13 repelling beads joined by 22 springs

Classical beads a to m move in three dimensions. Each of the springs ab, ai, aj, am, bc, bd, cd, cl, de, dm, ef, ek, fg, fk, fm, gh, gl, hi, hl, hm, ij, jk has the energy r²/2, and each of the 78 pairs of beads adds −ln r, r being their distance. Springs can cross. Enclose the lowest energy E₀.

Bounds are rounded outwards (lower ones down, upper ones up), the best c down, and energies in other dimensions up. Gaps come from the printed bounds.

For any w > 0, −ln r ≥ m(w) − wr²/2 with m = (1 + ln w)/2, and equality at w = 1/r². Giving each pair a weight w leaves Σ m(w) plus a quadratic form in the positions, with the matrix Ω = L − L(w), where L is the springs' graph Laplacian and L(w) that of the weights. So Ω ⪰ 0 proves E₀ ≥ Σ m(w).

Equal weights. The degrees are 4, 3, 3, 4, 3, 4, 3, 4, 3, 3, 3, 3, 4, and det(λ − L) = λ(λ³ − 9λ² + 24λ − 17)(λ³ − 11λ² + 36λ − 31)²(λ³ − 13λ² + 52λ − 65). Its lowest nonzero root, 1.1206, must cover the eigenvalue 13w of L(w), so w = 0.0862 and E₀ ≥ −56.60.

Paths. There are 22, 34, 22 pairs at graph distances D = 1, 2, 3. Try w = c/D². By Cauchy–Schwarz a pair's r² is at most D times the sum of r² along a shortest path, so it loads each spring there by c/D, shared equally among such paths. The loads, divided by c, are
ab de fg hi: 1 + 4/2 + (49/12)/3 = 4.3611
cl jk: 1 + 4/2 + (19/6)/3 = 4.0556
am dm fm hm: 1 + 4/2 + 3/3 = 4
aj cd fk hl: 1 + 3/2 + (29/12)/3 = 3.3056
bc ek gl ij: 1 + 2/2 + (37/12)/3 = 3.0278
ai bd ef gh: 1 + 2/2 + (7/3)/3 = 2.7778
Loads up to 1 keep Ω ⪰ 0, so c ≈ 0.2293. The unrounded c gives m ≈ −0.2364, −0.9295, −1.3350 and E₀ ≥ −66.18. Testing Ω directly allows c = 0.3495, for −49.74.

Free weights. E is convex in the Gram matrix of the beads, so its minimum in 12 dimensions is easy to find, and its unrounded distances give the best w, here rounded down.
pairs | D | r | w | m
ab de fg hi | 1 | 2.396 | 0.174 | −0.3743
ai bd ef gh | 1 | 1.501 | 0.443 | 0.0929
aj cd fk hl | 1 | 1.761 | 0.322 | −0.0666
am dm fm hm | 1 | 1.781 | 0.315 | −0.0776
bc ek gl ij | 1 | 1.643 | 0.37 | 0.0029
cl jk | 1 | 2.251 | 0.197 | −0.3123
ac dk fl hj | 2 | 3.485 | 0.0823 | −0.7487
ad ah df fh | 2 | 2.741 | 0.133 | −0.5087
af dh | 2 | 3.218 | 0.0965 | −0.6691
ak ch dl fj | 2 | 3.116 | 0.102 | −0.6414
be bi eg gi | 2 | 3.682 | 0.0737 | −0.8039
bj ce gk il | 2 | 4.005 | 0.0623 | −0.8879
bl cg ej ik | 2 | 3.375 | 0.0878 | −0.7163
bm em gm im | 2 | 2.348 | 0.181 | −0.3546
cm jm km lm | 2 | 2.616 | 0.146 | −0.4621
ae bh dg fi | 3 | 3.418 | 0.0856 | −0.7290
ag bf di eh | 3 | 3.882 | 0.0663 | −0.8568
al cf dj hk | 3 | 3.887 | 0.0661 | −0.8583
bg ei | 3 | 4.122 | 0.0588 | −0.9168
bk ci el gj | 3 | 4.392 | 0.0518 | −0.9802
cj ck jl kl | 3 | 4.984 | 0.0402 | −1.1069
Ω has the diagonal 1.981, 1.272, 1.432, 1.981, 1.272, 1.981, 1.272, 1.981, 1.272, 1.432, 1.432, 1.432, 1.432, and exact elimination finds only the positive pivots 1.98, 0.928, 1.05, 0.735, 0.667, 1.67, 0.615, 0.531, 0.337, 0.01, 0.01, 0.006. So E₀ ≥ −44.107. Weights of 14 digits (0.02 s) give −44.050695, and with the best of 150 descents in 3D,
−44.050695 ≤ E₀ ≤ −44.050694.

Relative to the spring energy, which the virial theorem fixes at 39, the gap is 32% with equal weights, 57% with paths, 15% with the best c and under 0.0001% with free weights. The relaxed optimum spans 3 dimensions (numerically), with Σx² = 29.7, 16.2, 16.2 along its principal axes. The best energies found in 1D (−14.8269) and in 2D (−40.9402) obey the same bound.